Li₅¹⁴⁺ as a centred square: a lower bound from the local energy of a combination of Slater functions

An electron moves around these fixed nuclei, with positions (x, y, z) in bohr:
  1: charge 3 at (0, 0, 0)
  2: charge 3 at (0.5, 0, 0)
  3: charge 3 at (0, 0.5, 0)
  4: charge 3 at (−0.5, 0, 0)
  5: charge 3 at (0, −0.5, 0)
E is the ground-state energy. In atomic units, without the constant repulsion between the nuclei, H = −∇²/2 + V, where V is the sum over the nuclei of −(charge)/(distance from the nucleus). Write Δ for ∇².
A variational calculation with many Gaussians gives E ≈ −27.61 (computed). The task is to prove a lower bound without a basis set.

Terms that are alike share a coefficient, and are written as sums:
  Σ is over all the nuclei
  Σ_A is over nucleus 1
  Σ_B is over nuclei 2, 3, 4 and 5
  Σ_K is over the pairs (1, 2), (1, 3), (1, 4) and (1, 5), 0.50 apart
  Σ_L is over the pairs (2, 3), (2, 5), (3, 4) and (4, 5), 0.71 apart
  Σ_T is over the triples (1, 2, 3), (1, 2, 5), (1, 3, 4) and (1, 4, 5)
Inside a sum, a, b and d are the electron's distances from the first, second and third nucleus. So |∇a| = 1 and Δa = 2/a, and c = ∇a·∇b is the cosine of the angle between the directions to the two nuclei. Also r² = x² + y² + z².

For a positive function P, which may have cusps but no kink across a surface, the local energy of φ = P is
  W = Hφ/φ = V − ΔP/(2P).
For any state ψ, integration by parts gives ⟨ψ|H − W|ψ⟩ = ∫|∇ψ − ψ∇φ/φ|²/2 ≥ 0, so E ≥ inf W (Barta's inequality). If P is a linear combination of fixed functions, W ≥ a given bound is one linear constraint on the coefficients for each point, so the best bound comes from linear programs, and needs no integrals. Only a few constraints are active. Adding a multiple of f to P changes W at the rate ((V − W)f − Δf/2)/P. The sum of these rates, weighted by the active constraints' Lagrange multipliers, is the rate at which the best bound starts to change, so it gives the coefficient's sign. The exception is an f that outgrows P far away, as a negative coefficient would then make P negative. Limits are for ε → 0⁺. Where W diverges, the constraint is that its leading coefficient is not negative, and the rates are those of that coefficient. The rates use the printed coefficients. Multipliers and optimized values are only computed. The multipliers add up to 1, apart from those where W diverges, and negligible ones are left out. “Proved” means that P > 0 and W ≥ the bound were verified for all configurations by interval arithmetic on boxes, with 1/r as a coordinate far away, and with each pole bounded through its coefficient. Proved bounds are rounded down, and the gaps and their percentages come from the bounds and E as printed.

Far away, W tends to −k²/2 if P falls off as exp(−kr), so the bound can only approach E if k ≤ √(−2E) ≈ 7.43. Start with equal orbitals on all the nuclei, P = Σ(exp(−6.7a)). At a nucleus, W has a pole with coefficient 6.7/P minus the charge. For one nucleus of each kind:
  nucleus 1: P ≈ 1.140, coefficient 2.877
  nucleus 2: P ≈ 1.054, coefficient 3.357
No pole is negative, and E ≥ −37.6 is proved, which leaves a gap of 10 to the computed E. W is lowest at (0.2, 0.2, 0), 0.28 from nucleus 1, which is constraint (1).

Each new term comes from a scan of simple ones, with exponents and constants sized from the variational calculation. Every candidate in turn is added, with all the coefficients roughly optimized, and is set aside if that fails or makes them very large. One of the rest is picked by how close its bound comes to the computed E, with a penalty for a long formula. The other candidates shown are sampled afterwards, favouring those that gain, but leaving out any that beat it or nearly tie. Pairs of the candidates shown are tried too, though some may be skipped. A pair is kept only if it looks clearly better than those tried that include the term picked and have no tiny coefficient. The search also tries dropping a term that it added earlier. These tries are reported only when they are adopted.

Round 1. About 70 candidates are tried for a term βf, including these:
  f = exp(−6.7√(0.3 + r²)), Δf = (44.89r²/(0.3 + r²) + 6.7r²/((0.3 + r²)√(0.3 + r²)) − 20.1/√(0.3 + r²)) exp(−6.7√(0.3 + r²)).
  f = Σ_K((a² − b²) exp(−10a)), Δf = Σ_K((−60a + 20b²/a + 100a² − 100b² + 40bc) exp(−10a)).
  f = Σ_A(a² exp(−10a)), Δf = Σ_A((6 − 60a + 100a²) exp(−10a)).
  f = Σ_L(ab exp(−5a − 5b)), Δf = Σ_L((2a/b + 2b/a − 10a(2 + c) − 10b(2 + c) + 2c + 50ab(1 + c)) exp(−5a − 5b)).
  f = Σ_T(exp(−2.3a − 2.3b − 2.3d)).
  f = Σ_L(ab exp(−3.35a − 3.35b)), Δf = Σ_L((2a/b + 2b/a − 6.7a(2 + c) − 6.7b(2 + c) + 2c + 22.445ab(1 + c)) exp(−3.35a − 3.35b)). It outgrows P far away, so β ≥ 0.
  f = Σ_A(a² exp(−20a)), Δf = Σ_A((6 − 120a + 400a²) exp(−20a)).
With all the coefficients optimized again:
  f | rate at (1) | best β | bound
  exp(−6.7√(0.3 + r²)) | 0.58 | 38 | −31.3
  Σ_K((a² − b²) exp(−10a)) | 2.2 | 0.47 | −36.4
  Σ_A(a² exp(−10a)) | 0.28 | 28 | −33.5
  Σ_L(ab exp(−5a − 5b)) | 0.26 | 59 | −33.3
  Σ_T(exp(−2.3a − 2.3b − 2.3d)) | 7.8 | 12 | −30.5
  Σ_L(ab exp(−3.35a − 3.35b)) | 0.82 | 14 | −34.4
  Σ_A(a² exp(−20a)) | −0.019 | −37 | −36.9
Keep Σ_T(exp(−2.3a − 2.3b − 2.3d)), so that P = Σ(exp(−6.7a)) + β Σ_T(exp(−2.3a − 2.3b − 2.3d)).
With β = 11, E ≥ −30.5 is proved, which leaves a gap of 2.9.
At the optimum, the active constraints are:
  (1) (0, 0, 0.39), 0.39 from nucleus 1: multiplier 1
  (2) (ε, 0, 0), on nucleus 1: the coefficient of 1/ε in W, multiplier 0.86

Round 2. About 70 candidates are tried for a term γf, including these:
  f = Σ_L(exp(−5.36a − 1.34b) + exp(−1.34a − 5.36b)), Δf = Σ_L((−10.72/a − 2.68/b + 1.7956(17 + 8c)) exp(−5.36a − 1.34b) + (−2.68/a − 10.72/b + 1.7956(17 + 8c)) exp(−1.34a − 5.36b)).
  f = Σ_L(ab exp(−5a − 5b)).
  f = Σ_A(a exp(−20a)), Δf = Σ_A((2/a − 80 + 400a) exp(−20a)).
  f = exp(−6.7√(0.3 + r²)).
  f = Σ_L(exp(−6.7b)/(0.3 + a) + exp(−6.7a)/(0.3 + b)), Δf = Σ_L((−13.4/(a(0.3 + b)) + 44.89/(0.3 + b) − 2/(b(0.3 + b)²) + 13.4c/(0.3 + b)² + 2/(0.3 + b)³) exp(−6.7a) + (−13.4/(b(0.3 + a)) + 44.89/(0.3 + a) − 2/(a(0.3 + a)²) + 13.4c/(0.3 + a)² + 2/(0.3 + a)³) exp(−6.7b)).
  f = Σ_K(b² exp(−6.7a)), Δf = Σ_K((6 − 13.4b²/a + 44.89b² − 26.8bc) exp(−6.7a)). It outgrows P far away, so γ ≥ 0.
With all the coefficients optimized again:
  f | rates at (1), (2) | weighted sum | best γ | bound
  Σ_L(exp(−5.36a − 1.34b) + exp(−1.34a − 5.36b)) | −0.37, −0.15 | −0.50 | −0.61 | −30.21
  Σ_L(ab exp(−5a − 5b)) | 0.0026, −0.0037 | −0.00058 | no gain (meaning under about 1% of what is left to gain)
  Σ_A(a exp(−20a)) | −0.015, −0.18 | −0.17 | no gain
  exp(−6.7√(0.3 + r²)) | 0.096, −0.014 | 0.084 | 19 | −28.97
  Σ_L(exp(−6.7b)/(0.3 + a) + exp(−6.7a)/(0.3 + b)) | −1.1, −0.19 | −1.3 | −0.35 | −30.14
  Σ_K(b² exp(−6.7a)) | 0.44, 0.66 | 1.0 | 5.2 | −29.47
Keep exp(−6.7√(0.3 + r²)), so that P = Σ(exp(−6.7a)) + β Σ_T(exp(−2.3a − 2.3b − 2.3d)) + γ exp(−6.7√(0.3 + r²)).
With γ = 20 and β = 2.4, E ≥ −28.98 is proved, which leaves a gap of 1.4.
At the optimum, the active constraints are:
  (1) (0, 0, 0.13), 0.13 from nucleus 1: multiplier 0.56
  (2) (0.41, 0.41, 0), 0.42 from nuclei 2 and 3: multiplier 0.44

Round 3. About 70 candidates are tried for a term δf, including these:
  f = Σ_L(exp(−6.7b)/(0.3 + a) + exp(−6.7a)/(0.3 + b)).
  f = exp(−10√(0.1 + r²)), Δf = (100r²/(0.1 + r²) + 10r²/((0.1 + r²)√(0.1 + r²)) − 30/√(0.1 + r²)) exp(−10√(0.1 + r²)).
  f = Σ_L((a − b) exp(−6.7a) + (b − a) exp(−6.7b)), Δf = Σ_L((2/a − 13.4(a − b)/a − 2/b + 13.4(c − 1) + 44.89(a − b)) exp(−6.7a) + (−2/a + 2/b − 13.4(b − a)/b + 13.4(c − 1) + 44.89(b − a)) exp(−6.7b)).
  f = exp(−6.7√(0.1 + r²)), Δf = (44.89r²/(0.1 + r²) + 6.7r²/((0.1 + r²)√(0.1 + r²)) − 20.1/√(0.1 + r²)) exp(−6.7√(0.1 + r²)).
With all the coefficients optimized again:
  f | rates at (1), (2) | weighted sum | best δ | bound
  Σ_L(exp(−6.7b)/(0.3 + a) + exp(−6.7a)/(0.3 + b)) | −4.9, −0.92 | −3.1 | −0.16 | −28.60
  exp(−10√(0.1 + r²)) | 0.34, −0.064 | 0.16 | 1.5 | −28.82
  Σ_L((a − b) exp(−6.7a) + (b − a) exp(−6.7b)) | 0.95, 3.5 | 2.1 | 0.39 | −28.33
  exp(−6.7√(0.1 + r²)) | 0.45, −0.078 | 0.22 | 0.88 | −28.86
Keep Σ_L((a − b) exp(−6.7a) + (b − a) exp(−6.7b)), so that P = Σ(exp(−6.7a)) + β Σ_T(exp(−2.3a − 2.3b − 2.3d)) + γ exp(−6.7√(0.3 + r²)) + δ Σ_L((a − b) exp(−6.7a) + (b − a) exp(−6.7b)).
With δ = 0.39, γ = 18 and β = 1.6, E ≥ −28.35 is proved, which leaves a gap of 0.74.
At the optimum, the active constraints are:
  (1) (0.12, 0, 0.09), 0.15 from nucleus 1: multiplier 0.93
  (2) (0.68, 0, 0), 0.18 from nucleus 2: multiplier 0.07

Round 4. So far k = 6.7. Try other values in P = Σ(exp(−ka)) + β Σ_T(exp(−ka/3 − kb/3 − kd/3)) + γ exp(−k√(0.3 + r²)) + δ Σ_L((a − b) exp(−ka) + (b − a) exp(−kb)), with k/3 rounded up to two digits, optimizing the coefficients for each:
  k = 5.3: −30.40
  k = 5.9: −29.50
  k = 6.4: −28.72
  k = 6.7: −28.33
  k = 6.9: set aside (meaning that the optimization failed, or made a coefficient far larger)
  k = 7.4: −30.09
So k stays at 6.7.

Round 5. About 70 candidates are tried for a term ηf, including these:
  f = Σ_A(a exp(−6.7a)), Δf = Σ_A((2/a − 26.8 + 44.89a) exp(−6.7a)). It outgrows P far away, so η ≥ 0.
  f = Σ_K(b exp(−6.7a)), Δf = Σ_K((2/b − 13.4b/a + 44.89b − 13.4c) exp(−6.7a)). It outgrows P far away, so η ≥ 0.
  f = Σ_K(a² exp(−6.7b)), Δf = Σ_K((6 − 13.4a²/b + 44.89a² − 26.8ac) exp(−6.7b)). It outgrows P far away, so η ≥ 0.
  f = Σ_K(exp(−6.7b)/(1 + a)), Δf = Σ_K((−13.4/(b(1 + a)) + 44.89/(1 + a) − 2/(a(1 + a)²) + 13.4c/(1 + a)² + 2/(1 + a)³) exp(−6.7b)).
  f = Σ_B(a² exp(−6.7a)), Δf = Σ_B((6 − 40.2a + 44.89a²) exp(−6.7a)). It outgrows P far away, so η ≥ 0.
  f = Σ_A(a² exp(−20a)).
With all the coefficients optimized again:
  f | rates at (1), (2) | weighted sum | best η | bound
  Σ_A(a exp(−6.7a)) | 0.28, −0.18 | 0.25 | 1.4 | −28.04
  Σ_K(b exp(−6.7a)) | 3.0, −1.1 | 2.7 | 0.086 | −28.16
  Σ_K(a² exp(−6.7b)) | −0.41, 12 | 0.46 | 0.075 | −28.32
  Σ_K(exp(−6.7b)/(1 + a)) | −1.7, 5.3 | −1.2 | −0.21 | −28.10
  Σ_B(a² exp(−6.7a)) | −0.24, −0.31 | −0.24 | no gain
  Σ_A(a² exp(−20a)) | 0.042, −0.00024 | 0.039 | 9.5 | −28.05
Keep Σ_A(a exp(−6.7a)), so that P = Σ(exp(−6.7a)) + β Σ_T(exp(−2.3a − 2.3b − 2.3d)) + γ exp(−6.7√(0.3 + r²)) + δ Σ_L((a − b) exp(−6.7a) + (b − a) exp(−6.7b)) + η Σ_A(a exp(−6.7a)).
With η = 1.4, δ = 0.376, γ = 15 and β = 1.5, E ≥ −28.06 is proved, which leaves a gap of 0.45.

In all, P = Σ(exp(−6.7a)) + 1.5 Σ_T(exp(−2.3a − 2.3b − 2.3d)) + 15 exp(−6.7√(0.3 + r²)) + 0.376 Σ_L((a − b) exp(−6.7a) + (b − a) exp(−6.7b)) + 1.4 Σ_A(a exp(−6.7a))
gives E ≥ −28.06. The gap is 1.6% of the binding energy, −E.